Be₂⁷⁺ at a bond length of 2.5, lowest δu state: finding a lower bound with a short, complete proof

An electron moves around two fixed nuclei on the z axis: A, of charge 4, at z = −1.25, and B, of charge 4, at z = 1.25. Its distances are a from A and b from B. E is the lowest level with angular momentum 2 about the z axis that is odd in z. In atomic units, without the constant Coulomb energy between A and B,
  H = −∇²/2 + V, with V = −4/a − 4/b.
A large variational calculation gives a computed E, which guides the searches but is not used in the proofs. The task is to prove a lower bound without a basis set, and to find an upper bound.

The configurations are |a − b| ≤ 2.5 ≤ a + b. Let c = (a² + b² − 6.25)/(2ab), the cosine of the angle between the directions to A and B. Also z = (a² − b²)/5. The lowest state is unique and has no nodes beyond those that its symmetry forces, so it is χ times a function of a and b that is symmetric in a and b, where χ = (x + iy)²z. As ∇²χ = 0, ∇²(χf) = χΔf, where Δf = ∇²f + 2∇χ·∇f/χ. Then
  |∇a|² = 1, |∇b|² = 1, ∇a·∇b = c, Δa = 5/(2az) + 8/a, Δb = 8/b − 5/(2bz).

The local energy of φ = χ exp(−S) is
  W = Hφ/φ = V + ΔS/2 − |∇S|²/2.
For any state ψ of this form, integration by parts gives ⟨ψ|H − W|ψ⟩ = ∫|∇ψ − ψ∇φ/φ|²/2 ≥ 0, so E ≥ inf W (Barta's inequality). Here S must be finite inside the region. It may have cusps, but no kink across a surface, which would add a delta function to W. To be checked by hand, the proof must be short, so allow at most 30 terms in the numerator of W minus a constant, as one fraction in a and b. Limits are for ε → 0⁺. Proved bounds are rounded outwards, the window comes from the printed bounds, and its percentage is rounded up.

A beam search adds simple terms to S one at a time, within that limit, with constants sized from the variational calculation. At each step it keeps up to three forms of S, judged by their gap to the computed E and the length of the numerator, and in all it tries about 14. The steps below retrace the start of the winning form, and show in hindsight that all but the last fall short of the final bound. Each new term is compared with others that are picked afterwards, from those that do clearly worse, or from the best few of those that are too long for the search.

Start with S = α(a + b), for which
  W = 5α/(4az) − 5α/(4bz) + 4(α − 1)/a + 4(α − 1)/b − α² − α²c.
A search over simple configurations finds a few that bound inf W from above.
  At a = 2.5 + ε, b = ε (at B), εW tends to C₁ = 3α − 4, which must not be negative.
  At a = 1/ε + 1.5, b = 1/ε + 1 (far away, on the side of B), W tends to W₁ = −2α².
So inf W ≤ W₁ + 2C₁ = −2α² + 6α − 8 = −7/2 − (2α − 3)²/2. Whatever the coefficients, that is at most −3.5.

Some candidates for a term βf, with all the coefficients optimized (computed):
  f | terms in the numerator | best β | inf W
  ln(a² + b²) | 28 | no gain (meaning under about 1% of what is left to gain)
  a² + b² | 19 | no gain
  1/(a² + b²) | 61 | no gain
  1/(a + b) | 26 | −2.1 | −2.43
  (a − b)² | 16 | −0.062 | −2.17
  ln(a + b) | 15 | 0.70 | −2.40
Another candidate within the limit, ln(5 + a) + ln(5 + b), does better at this step. But the winning form has f = (a − b)², for which Δf = 5a/(bz) − 5b/(az) + 36 − 16a/b − 16b/a − 4c, so that S = α(a + b) + β(a − b)².
The winning form has one more term, ln(a + b), which raises inf W to about −1.8907 (computed). But no short proof is found beyond this step, so stop here.
This step's optimum has α ≈ 1.04 and β ≈ −0.0616. To leave room to round the coefficients, aim for E ≥ −2.2.

Round the coefficients to fractions one at a time, optimizing the rest again. Repeat with larger denominators, and keep the shortest proof found. With S = 26(a + b)/25 − 3(a − b)²/50,
  ∂S/∂a = 26/25 − 3(a − b)/25
  ∂S/∂b = 26/25 + 3(a − b)/25
  ΔS = 13/(5az) − 13/(5bz) − 3a/(10bz) + 208/(25a) + 3b/(10az) + 208/(25b) − 54/25 + 24a/(25b) + 24b/(25a) + 6c/25
Multiply W + 2.2 by D = 5000ab(a + b), which is positive, one part at a time:
  D(V + 2.2) = −20000a² − 40000ab − 20000b² + 11000a²b + 11000ab²
  DΔS/2 = −32500 − 5625a − 5625b + 20800a² + 41600ab + 20800b² + 2700a³ − 2700a²b − 2700ab² + 2700b³
  D|∇S|²/2 = 4ab(26 − 3a + 3b)²(a + b) + (26 + 3a − 3b)(26 − 3a + 3b)(a + b)(−25 + 4a² + 4b²) + 4ab(26 + 3a − 3b)²(a + b)
    = −16900a − 16900b + 2929a³ + 7887a²b + 7887ab² + 2929b³ − 36a⁵ + 108a⁴b − 72a³b² − 72a²b³ + 108ab⁴ − 36b⁵
  N = D(W + 2.2) = −32500 + 11275a + 11275b + 800a² + 1600ab + 800b² − 229a³ + 413a²b + 413ab² − 229b³ + 36a⁵ − 108a⁴b + 72a³b² + 72a²b³ − 108ab⁴ + 36b⁵
Using the symmetry, put a = 5/4 + 5v/4 + w and b = 5/4 − 5v/4 + w, with 0 ≤ v ≤ 1 and w ≥ 0. Then
  N = 1406.25 + 32275w − 4296.875v² + 4580w² − 3437.5v²w + 368w³ + 3515.625v⁴ + 2812.5v⁴w
Rounding each coefficient down gives N ≥ 20Q, where
  Q = 70 + 1600w − 215v² + 225w² − 175v²w + 18w³ + 175v⁴ + 140v⁴w = 8(5 − 8v²)²/3 + (1 − v²)(3 + 175w) + 1/3 + 1425w + 4v²/3 + 225w² + 18w³ + 13v⁴/3 + 140v⁴w
In the final forms, every term is a product of squares and of factors that are nonnegative in the allowed ranges, so W ≥ −2.2 everywhere, and E ≥ −2.2.

For an upper bound, try ψ = χP exp(−S), with S = α(a + b) and P a polynomial. With the parameters optimized (computed), a constant polynomial gives −1.874.
For one more term in it, eight candidates are tried. The best, and a few of those that do clearly worse, would give:
  (a − b)²: −1.88105
  a³ + b³: −1.88096
  a⁴ + b⁴: −1.87719
Keep (a − b)².

Take S = a + b and P = 13 + (a − b)². By the variational principle E ≤ ⟨WP² + |∇P|²/2⟩/⟨P²⟩, where ⟨X⟩ is the mean of X with weight |χ|² exp(−2S). Here
  W = V + ΔS/2 − |∇S|²/2 = 5/(4az) − 5/(4bz) − 1 − c
  P² = 169 + 26a² − 52ab + 26b² + a⁴ − 4a³b + 6a²b² − 4ab³ + b⁴
  |∇P|²/2 = 4a² − 8ab + 4b² − 4a²c + 8abc − 4b²c
Put a = 1.25(λ + μ) and b = 1.25(λ − μ). The volume element times |χ|² is proportional to λ²μ²(1 − μ²)²(λ² − 1)²(λ² − μ²), with μ from −1 to 1 and λ from 1 to ∞. Every integrand is then a polynomial times exp(−kλ), and the integrals Aₙ of λⁿ exp(−kλ) obey Aₙ = A₀ + nAₙ₋₁/k.
With the exact means, ⟨P²⟩ ≈ 226.84 and ⟨WP² + |∇P|²/2⟩ ≈ −426.59, which proves E ≤ −1.880.

Together, −2.2 ≤ E ≤ −1.880, a window of 0.32. The continuum for this symmetry starts at 0, so the state is bound, and the window is at most 18% of its binding energy.